Weighted cluster bounds for the periodic Anderson model on the hexagonal close-packed lattice at n = 2

Spin-½ electrons move on an infinite three-dimensional lattice with sites A and B in each cell. Each site i also has a second orbital, labelled i′. Each cell's bonds, with the far end's cell offset in brackets, are of two types:
  α: A–B, B–A(1,0,0), B–A(0,1,0), B–A(0,0,1), B–A(1,0,1), B–A(0,1,1)
  β: A–A(1,0,0), B–B(1,0,0), A–A(0,1,0), B–B(0,1,0), A–A(1,−1,0), B–B(1,−1,0)
Each site has twelve bonds.

  H = −Σ_bonds t T_ij + Σ_sites [U₂ d_i′ + ε′ n_i′ − v T_ii′],

with T_ij = Σ_σ (c†_iσ c_jσ + h.c.), n_i = n_i↑ + n_i↓ and d_i = n_i↑ n_i↓. Here t = 1, U₂ = 4, ε′ = −2 and v = 1.5. There are n = 2 electrons per site, or 4 per cell, and e is the ground-state energy per site. How well do clusters of 2 to 4 sites, and stars, bound e from below?

Bounds are rounded outwards (lower ones down, upper ones up), and levels are rounded down unless marked “about”. Unless stated otherwise, gaps and percentages come from the printed numbers.

Single bonds. Sharing each site's terms equally among its bonds writes H as a sum of two-site operators h.
  α, 6 per cell: h = −T_12 − 0.125(T_11′ + T_22′) + (1/3)(d_1′ + d_2′) − (1/6)(n_1′ + n_2′). With N = 0 to 8 electrons the lowest levels are 0, −7/12 − (1/24)√109 ≥ −1.0184, −2.0367, −2.2141, −2.3627, −2.2141, −2.0367, −7/12 − (1/24)√109 ≥ −1.0184 and 0.
  β, 6 per cell: the same h as α.
The minima add, so e ≥ [6 × (−2.3627) + 6 × (−2.3627)]/2 = −14.1762.

Stars. Give each site its own terms and half of each of its bonds. Its neighbours then enter through a single orbital 2, with hopping ½√(Σt²).
  Σt² = 12 × 1², so h = −√3 T_12 − 1.5 T_11′ + 4 d_1′ − 2 n_1′, with lowest levels 0, −3.0731, −5.5218, −6.1141, −5.5218, −3.0731 and 0 for N = 0 to 6.
So e ≥ 2 × (−6.1141)/2 = −6.1141.

Upper bounds come from trial states. Uncorrelated sites, filled at random so as to minimize just the on-site terms, have energy about −4.1623. A Hartree–Fock state in a doubled cell (local spins up to 0.31 per orbital, hardly any net spin) gives e ≤ −5.3294. Separate rods holding 1/3 of the bonds, in matrix-product states of bond dimension 50, give e ≤ −4.7602. A gap is the distance from a lower bound to −5.3294, relative to the energy −4.1623 + 5.3294 = 1.1671 gained over the uncorrelated sites.

Anderson's clusters. Averaging a ground state over the lattice's symmetries keeps its energy and gives equivalent terms equal means. All sites are equivalent. So if a cluster operator h has the same total coefficient, for each type of term, as one cell of H − μ Σ (n_i + n_i′), then 2e − 4μ = ⟨h⟩, which is at least the lowest level λ of h over all sectors of particle number and Sᶻ. Each bound has its own best μ, and a cluster's means refer to a mixture of the lowest states of h with the right density. The table gives the lower bound on e when each total is shared equally, and when the shares are optimized. Sites are named by position, so B100 is site B of cell (1,0,0).
row | sites | shape | bonds | largest sector | equal weights | optimized | gap | seconds
(a) | A000 B000 A010 | triangle | 2α 1β | 400 | −10.2268 | −9.9629 | 397% | 0.3
(b) | A000 B000 A010 A100 | complete graph | 3α 3β | 4900 | −7.9527 | −7.9527 | 225% | 7
No row reaches the star bound.

Number the sites as listed, from 1. Row (a) has bonds α 12 23, β 13. In its certificate, at μ = 1.24, h is the sum over rows of the coefficient times the average of the operators.
operators | equal share | mean at equal shares (uncertified) | optimized coefficient, rounded
T_ii′, total −3:
  T_11′, T_33′ | 2/3 | 0.43 | −2.98
  T_22′ | 1/3 | 1.36 | −0.02
d_i′, total 8:
  d_1′, d_3′ | 2/3 | 0.08 | 7.94
  d_2′ | 1/3 | 0.47 | 0.06
n_i′, total −6.48:
  n_1′, n_3′ | 2/3 | 1.06 | −6.43
  n_2′ | 1/3 | 1.44 | −0.05
n_i, total −2.48:
  n_1, n_3 | 2/3 | 0.85 | −0.92
  n_2 | 1/3 | 0.74 | −1.56
The terms that leave no choice add −6(T_12 + T_23)/2 − 6 T_13.
With 0, 1, 2, … electrons the lowest levels are about 0.00, −9.19, −18.38, −21.79, −24.83, −24.882, −24.886, −24.887, −24.872, −23.44, −21.84, −15.89, −9.92. The proved minimum gives e ≥ [−24.8869 + 1.24 × 4]/2 ≥ −9.9635. A separate certificate, not shown, has less rounded coefficients, and its own minimum over all particle numbers gives −9.9629. Equal weights let ⟨T_22′⟩ exceed ⟨T_11′⟩ by 0.93, and the optimum brings both to about 0.63.

Reweighting (a) gains 0.2639, or 5.4% of its gap at equal weights. By the unrounded bounds of separate runs, reweighting only T_ii′ gives 59% of that gain, only n_i′ with n_i gives 20% and only d_i′ gives 18%. Reweighting all but T_ii′ gives 32%, all but n_i′ with n_i gives 64% and all but d_i′ gives 88%.

The gap 4.6335 of (a) splits among the terms of H by the difference of their uncertified means:
term | coefficient per site | mean in the bound | in the best trial state | part of the gap
T_ii′ | −1.5 | 0.62810 | 1.15627 | −0.7923
T_ij on α bonds | −3 | 1.04810 | 0.37159 | 2.0295
T_ij on β bonds | −3 | 1.46185 | 0.36400 | 3.2936
d_i′ | 4 | 0.23043 | 0.18866 | −0.1671
n_i′ | −2 | 1.20626 | 1.07144 | 0.2696
These approximate parts add up to 4.6333.

Result: −6.1141 ≤ e ≤ −5.3294, a gap of 67%. The lower bound comes from the stars, as worked above.